The binding threshold of a sum of exponentials

A particle in three dimensions has H = −∇² + V with V = gP and P = −e^(−r) + e^(−3r) (ħ²/2m = 1). Enclose the coupling g* > 0 above which it has a negative level.

Bounds are rounded outwards (lower ones down, upper ones up). Gaps and percentages come from the rounded numbers as printed.

A lowest bound state would be nodeless, and so lie among s states. On u = rψ, with u(0) = 0, H acts as −u″ + Vu. Put z = 1 − e^(−r) ∈ (0, 1), so that z′ = 1 − z and P = −2z + 3z² − z³. For real W(r), integrating ‖u′ + Wu‖² by parts gives H = A†A + U, with A = d/dr + W and U = V + W′ − W² (it is enough to treat u that vanish near r = 0). As A†A ≥ 0, H ≥ inf U, and a number lies under U if the difference can be written with no negative term. If U ≥ 0 at some g, nothing binds there or at any smaller g.

At g = 1, W = 1 − 1/z has
  W′ = 1/z² − 1/z and W² = 1/z² − 2/z + 1
  zU = 1 − z − 2z² + 3z³ − z⁴ = (1 − z)²[z(1 − z) + 1] ≥ 0
so g* ≥ 1.

At g = 3/2, W = −15/(16z) + 1/4 + 11z/16 has
  W′ = 15/(16z²) − 15/(16z) + 11/16 − 11z/16 and W² = 225/(256z²) − 15/(32z) − 157/128 + 11z/32 + 121z²/256
  z²U = 15/256 − 15z/32 + 245z²/128 − 129z³/32 + 1031z⁴/256 − 3z⁵/2 = (1 − z)[(z − 2/3)²[(135/256)(z − 1/2)² + 249z²/256] + 7z²/3072] ≥ 0
so g* ≥ 3/2.

Take u = (1 + 9z/10)φ with φ = z e^(−r/10). Averaging over the normalized φ², ⟨zⁿ⁺¹⟩/⟨zⁿ⟩ = 5(n + 3)/(5n + 16), so ⟨1/z²⟩ = 33/25, ⟨1/z⟩ = 11/10, ⟨z⟩ = 15/16, ⟨z²⟩ = 25/28, ⟨z³⟩ = 625/728, ⟨z⁴⟩ = 9375/11284 and ⟨z⁵⟩ = 15625/19344. Then
  kinetic = ⟨1/z² + 7/(5z) − 329/100 − 1323z/500 + 35721z²/10000⟩ = 33/25 + 77/50 − 329/100 − 3969/1600 + 5103/1600 = 223/800
  potential/g = ⟨−2z − 3z²/5 + 139z³/50 + 63z⁴/100 − 81z⁵/100⟩ = −15/8 − 15/28 + 3475/1456 + 3375/6448 − 16875/25792 = −3995/25792
so it binds once g > (223/800)/(3995/25792) = 179738/99875, and g* ≤ 179738/99875 < 1.800.

So 1.500 ≤ g* ≤ 1.800, a gap of 19% of g* itself. Numerically (uncertified) g* ≈ 1.5657. On the same scale the lower bounds 1.000 and 1.500 miss it by 36% and 4.2%, and the upper by 15%.